Bound states of a network with five attractive vertices and two leads

The wires are AB, AF, CE, DF, EF of length 1; AC, BD of length 2. Half-infinite leads start at E and F. A continuous ψ has the energy ∫ψ′² + Σαψ(vertex)², with α = −1 at B, C and F; α = −1/2 at D and E; α = 0 at A. Count the levels λ = −κ² below the continuum, and bound them.

Bounds on λ and κ are rounded outwards (lower ones down, upper ones up), and for the supersolution κ coth κℓ is rounded down and κ/sinh κℓ up. Percentages and factors come from the printed bounds, and are rounded up.

For given vertex values, named after the vertices, the least energy is approached with ψ linear on the wires and nearly constant on the leads:

5A²/2 + B²/2 + C²/2 + D² + 3E²/2 + 2F² − 2AB − AC − 2AF − BD − 2CE − 2DF − 2EF
= (1/2)(B − 2A − D)² + (1/2)(C − A − 2E)² + (1/2)(D − 2A − 2F)² − 2(A + E/2 + 3F/2)² + (9/2)(F + E/9)² − (1/18)E².

With two negative squares, there are exactly two negative levels.

Cutting every wire at its midpoint lowers all levels, and forcing ψ = 0 at a vertex's neighbours raises the lowest. Either way, each attractive vertex is left at the centre of a star, whose κ solves one equation.

vertex | cut star | pinned star
B, C | κ[tanh(κ/2) + tanh(κ)] = 1, κ ≤ 0.888 | unbound: Σ1/ℓ = 3/2 ≥ 1
D | κ[tanh(κ/2) + tanh(κ)] = 1/2, κ ≤ 0.602 | unbound: Σ1/ℓ = 3/2 ≥ 1/2
E | κ[1 + 2 tanh(κ/2)] = 1/2, κ ≤ 0.367 | unbound: Σ1/ℓ = 2 ≥ 1/2
F | κ[1 + 3 tanh(κ/2)] = 1, κ ≤ 0.553 | unbound: Σ1/ℓ = 3 ≥ 1

So λ₁ ≥ −0.789. No pinned star binds, though the network does.

For given vertex values, the least energy plus κ²∫ψ² is a quadratic form. Its matrix Q has the diagonal α + κ×(leads) + Σκ coth κℓ and the off-diagonals −κ/sinh κℓ. At κ = 0.63, (κ coth κℓ, κ/sinh κℓ) is (1.128, 0.937) for ℓ = 1; (0.740, 0.389) for ℓ = 2. Rounded down and applied to (34, 54, 51, 38, 33, 33), Q gives

A: 2.996×34 − 0.937×(54 + 33) − 0.389×51 = 0.506
B: 0.868×54 − 0.937×34 − 0.389×38 = 0.232
C: 0.868×51 − 0.389×34 − 0.937×33 = 0.121
D: 1.368×38 − 0.389×54 − 0.937×33 = 0.057
E: 2.386×33 − 0.937×(51 + 33) = 0.03
F: 3.014×33 − 0.937×(34 + 38 + 33) = 1.077

Such a positive vector with no negative row (a supersolution) makes Q positive semidefinite, so λ₁ ≥ −0.3969. In general Q has one negative pivot for each level below −κ². Take the pivots from A to F.

At κ = 0.625 they are 2.99, 0.570, 0.787, 1.09, 1.25, 0.0024, and at 0.624 the negative one is F's −0.015, so −0.3907 ≤ λ₁ ≤ −0.3893.
At κ = 0.0413 they are 2.50, 0.102, 0.013, −75.5, 0.058, 0.0059, and at 0.0412 the negative ones are D's −76 and F's −0.0074, so −0.0017057 ≤ λ₂ ≤ −0.0016974.

Against those upper bounds, κ² of the deepest cut stars overstates the binding energies by at most a factor of 2.1 and a factor of 465, and the supersolution, with κ set just above the numerical ground state's, overstates the first by at most 2.0%.

With R the inverse of the zero-energy form's matrix, changing one α by −1/Rᵥᵥ makes that form singular, and a level passes through zero.

vertex | α | Rᵥᵥ | the count becomes
A | 0 | −2 | 1 for α ≥ 1/2
B | −1 | −44 | 1 for α ≥ −43/44 ≈ −0.977
C | −1 | −48 | 1 for α ≥ −47/48 ≈ −0.979
D | −1/2 | −14 | 1 for α ≥ −3/7 ≈ −0.429
E | −1/2 | −18 | 1 for α ≥ −4/9 ≈ −0.444
F | −1 | 0 | 2 for every α